Elementary eigenfunctions of an electron and the charges 11 and −3 at E = −2

An electron in ℝ³ has H = −½Δ − 11/r_A + 3/r_B in atomic units, with A and B fixed R apart. In ξ = (r_A+r_B)/R and η = (r_B−r_A)/R, some eigenfunctions are an exponential times a polynomial. At which distances does that happen for axial angular momentum 2 and energy −2? Which levels are these, and what bounds follow at other R?

Bounds are rounded outwards (lower ones down, upper ones up). Slacks come from the printed bounds.

Put p = R and ψ = (x+iy)²f(ξ)g(η), with AB along z. Then 2r_Ar_B(H + 2) acts on fg as X + Y, where
X = −(ξ²−1)∂² − 6ξ∂ + p²(ξ²−1) − 8pξ and Y = −(1−η²)∂² + 6η∂ + p²(1−η²) − 14pη,
the last coefficients being R times the charges' sum 8 and difference 14. A solution needs Xf = αf and Yg = −αg. With s = ξ − 1, X acts as follows on the powers of s that multiply e^(−ps):
1 → −2p − 2ps,
s → −6 + (2p − 6)s.
So it keeps polynomials of degree 1. In w = −η − 1, −Y has the same form, and keeps those of degree 4:
1 → −8p − 8pw,
w → −6 + (−4p − 6)w − 6pw²,
w² → −16w − 14w² − 4pw³,
w³ → −30w² + (4p − 24)w³ − 2pw⁴,
w⁴ → −48w³ + (8p − 36)w⁴.

The leading minors of α minus the first tridiagonal matrix are
α + 2p,
α² + 6α − 4p².
The leading minors of α minus the second tridiagonal matrix are
α + 8p,
α² + 12pα + 6α + 32p²,
α³ + 12pα² + 20α² + 32p²α + 72pα + 84α − 320p²,
α⁴ + 8pα³ + 44α³ − 16p²α² + 160pα² + 564α² − 128p³α − 1280p²α + 672pα + 2016α − 2560p³ − 7680p²,
α⁵ + 80α⁴ − 80p²α³ + 2148α³ − 4288p²α² + 22320α² + 1024p⁴α − 66048p²α + 72576α + 20480p⁴ − 276480p².
Eliminating α, the two determinants share a root, for p ≠ 0, exactly when 25p⁴ − 2794p² + 75240 = 0. That has 2 positive roots. The zeros of f on ξ > 1 and of g on |η| < 1 then say which level it is, by Sturm's theorem, and it is named after its united-atom limit.

p ≈ 6.727, R₀ in [6.7268, 6.7269], α ≈ 10.78: f ≈ (ξ−1.25)e^(−pξ) has one node and g ≈ (η+1.79)(η+1.38)(η+1.13)(η−0.83)e^(pη) has one node, so this is 5fδ.
p ≈ 8.155, R₀ in [8.1553, 8.1554], α ≈ −19.58: f ≈ (ξ+0.83)e^(−pξ) has no node and g ≈ (η+1.45)(η+1.15)(η−0.70)(η−0.90)e^(pη) has 2 nodes, so this is 5gδ.

By the virial theorem the product RE falls along a level as R grows. So (−2)R₀/R is a lower bound at every R < R₀, and an upper bound at every R > R₀. Here it is beside enclosures from long Laguerre and Legendre series with proved tails, the slack being its distance from their nearer end:
level | R | bound | enclosure | slack/(−E)
5fδ | 6.5 | E ≥ −2.070 | [−1.988, −1.987] | 4.1%
5fδ | 7 | E ≤ −1.921 | [−2.015, −2.014] | 4.6%
5gδ | 8 | E ≥ −2.039 | [−1.992, −1.991] | 2.4%
5gδ | 8.5 | E ≤ −1.918 | [−2.019, −2.018] | 5.0%